37 particles with the Yukawa repulsion exp(−5r)/r in a periodic 3D cell

37 identical classical particles lie in a periodic cell of volume 37, which is a cube. They and their images interact by v(r) = exp(−5r)/r. Enclose e₀, the least value of the energy per particle e.

Bounds are rounded outwards (lower ones down, upper ones up). Gaps come from the printed bounds.

The edges are 3.332, 3.332, 3.332, and the wave exp(2πik·x) with indices (n₁ n₂ n₃) has k² = q/11.104, where q = n₁² + n₂² + n₃². Take Ewald's split v = s + w with s = ∫ exp(−τr²) exp(−6.25/τ) dτ/√(πτ) over τ > π, and let a hat denote the Fourier transform. Then e = b + ½ Σ s(r) + ½ Σ m ŵ(k). The first sum is over a particle's partners and images, averaged over particles, and the second over k ≠ 0, with m = |Σ exp(2πik·x)|²/1369. The constant is b = [ŵ(0) − w(0)]/2 = 0.012788. Both sums are nonnegative, so e₀ ≥ 0.01278.

A Bravais lattice fits if its reciprocal basis has integer indices with determinant ±37. The best found are:
basis | q | first three r (partners) | ½ Σ s | ½ Σ m ŵ | e, at most
(2 −3 0) (0 2 −3) (3 1 1) | 13, 13, 11 | 1.039 (2), 1.043 (2), 1.073 (2) | 0.006249 | 0.003064 | 0.02211
(3 −1 −1) (0 3 2) (1 −3 2) | 11, 13, 14 | 0.978 (2), 1.058 (2), 1.128 (2) | 0.00639 | 0.00302 | 0.02220
(1 0 3) (1 −3 −2) (3 2 0) | 10, 14, 13 | 0.966 (2), 0.991 (2), 1.185 (2) | 0.007445 | 0.003392 | 0.02363
(2 −1 −2) (3 −1 2) (2 3 1) | 9, 14, 14 | 0.974 (2), 1.007 (2), 1.088 (2) | 0.00758 | 0.00367 | 0.02404
The best of 304 numerical descents is lower by 0.00088. A particle's nearest partners average 0.054 at 0.94, 0.43 at 0.99, 1.62 at 1.05–1.07, 1.73 at 1.09–1.10, 5.84 at 1.11–1.16 and 0.43 at 1.18, and its verified energy gives e₀ ≤ 0.02123.

Following Delsarte and Yudin, move a function g(x) = Σ g_k cos(2πk·x)/37 from the first sum to the second. Both stay nonnegative if g lies below s summed over images and g_k ≥ −ŵ(k), and the bound rises by [g₀ − g(0)]/2. Linear programs find g, and Taylor bounds on boxes prove the inequality. Gaps are relative to the 0.00844 between b and the upper bound. Unused waves have g_k = 0, so their ½ Σ m ŵ is dropped, which is listed for the best trial on the same scale. The relaxed (dual) optimum can give an unused wave an impossible m ≤ −0.002, and the first with k² < 5.5 is named.
q up to | waves | lower bound | gap | dropped | violated | seconds
4 | 32 | 0.01350 | 92% | 33% | m(2 1 0) = −0.34 | 0.1
8 | 92 | 0.01646 | 57% | 33% | m(2 2 1) = −0.20 | 0.3
13 | 202 | 0.01757 | 43% | 7.8% | m(4 1 1) = −0.17 | 0.4
27 | 618 | 0.02019 | 12% | under 0.1% | m(5 2 0) = −0.13 | 0.9
40 | 1044 | 0.02029 | 11% | under 0.1% | m(4 4 3) = −0.080 | 3.2
54 | 1742 | 0.02030 | 11% | under 0.1% | m(6 4 2) = −0.0064 | 4.4
So 0.02030 ≤ e₀ ≤ 0.02123.

Some waves of the best certificate, with m averaged over those related by symmetry (uncertified; 0 means zero within the solvers' tolerance):
indices | number | q | k | ŵ | ŵ + g_k | m, relaxed | m, trial
(1 0 0) | 6 | 1 | 0.300 | 0.0454 | 0.0639 | 0 | 2×10⁻⁵
(1 1 0) | 12 | 2 | 0.424 | 0.0304 | 0.0431 | 0 | 2×10⁻⁵
(1 1 1) | 8 | 3 | 0.520 | 0.0206 | 0.0289 | 0 | 4×10⁻⁵
(2 0 0) | 6 | 4 | 0.600 | 0.0141 | 0.0195 | 0 | 0.0001
(2 1 0) | 24 | 5 | 0.671 | 0.00976 | 0.0127 | 0 | 0.0002
(2 1 1) | 24 | 6 | 0.735 | 0.00679 | 0.00813 | 0 | 0.0002
(2 2 0) | 12 | 8 | 0.849 | 0.00334 | 0.00307 | 0 | 0.00058
(2 2 1) | 24 | 9 | 0.900 | 0.00236 | 0.00178 | 0 | 0.00060
(3 0 0) | 6 | 9 | 0.900 | 0.00236 | 0.00181 | 0 | 0.00095
(3 1 0) | 24 | 10 | 0.949 | 0.00168 | 0.000911 | 0 | 0.0025
(3 1 1) | 24 | 11 | 0.995 | 0.00119 | 0.00042 | 0 | 0.0020
(2 2 2) | 8 | 12 | 1.040 | 0.000852 | 0.00016 | 0 | 0.016
(3 2 0) | 24 | 13 | 1.082 | 0.000610 | 0 | 0.047 | 0.27
(3 2 1) | 48 | 14 | 1.123 | 0.000438 | 0 | 0.18 | 0.024
(4 0 0) | 6 | 16 | 1.200 | 0.000227 | 0 | 0.30 | 0.24
(3 2 2) | 24 | 17 | 1.237 | 0.000164 | 0 | 0.020 | 0.00073
(4 1 0) | 24 | 17 | 1.237 | 0.000164 | 0 | 0.042 | 0.011
(3 3 0) | 12 | 18 | 1.273 | 0.000119 | 0 | 0.059 | 0.25
(4 1 1) | 24 | 18 | 1.273 | 0.000119 | 3.9×10⁻⁵ | 0 | 0.0051
(3 3 1) | 24 | 19 | 1.308 | 8.59×10⁻⁵ | 3.4×10⁻⁵ | 0 | 0.016
(4 3 3) | 24 | 34 | 1.750 | 7.82×10⁻⁷ | 3.1×10⁻⁵ | 0 | 0.16
Over all waves, and from unrounded values, the trial's ½ Σ (ŵ + g_k) m is 34% of the gap, with 7% from (4 3 3), and its pairs' s − g is the rest.

The infinite fcc crystal has e = 0.02063. That lies within the enclosure, so no frustration is proved.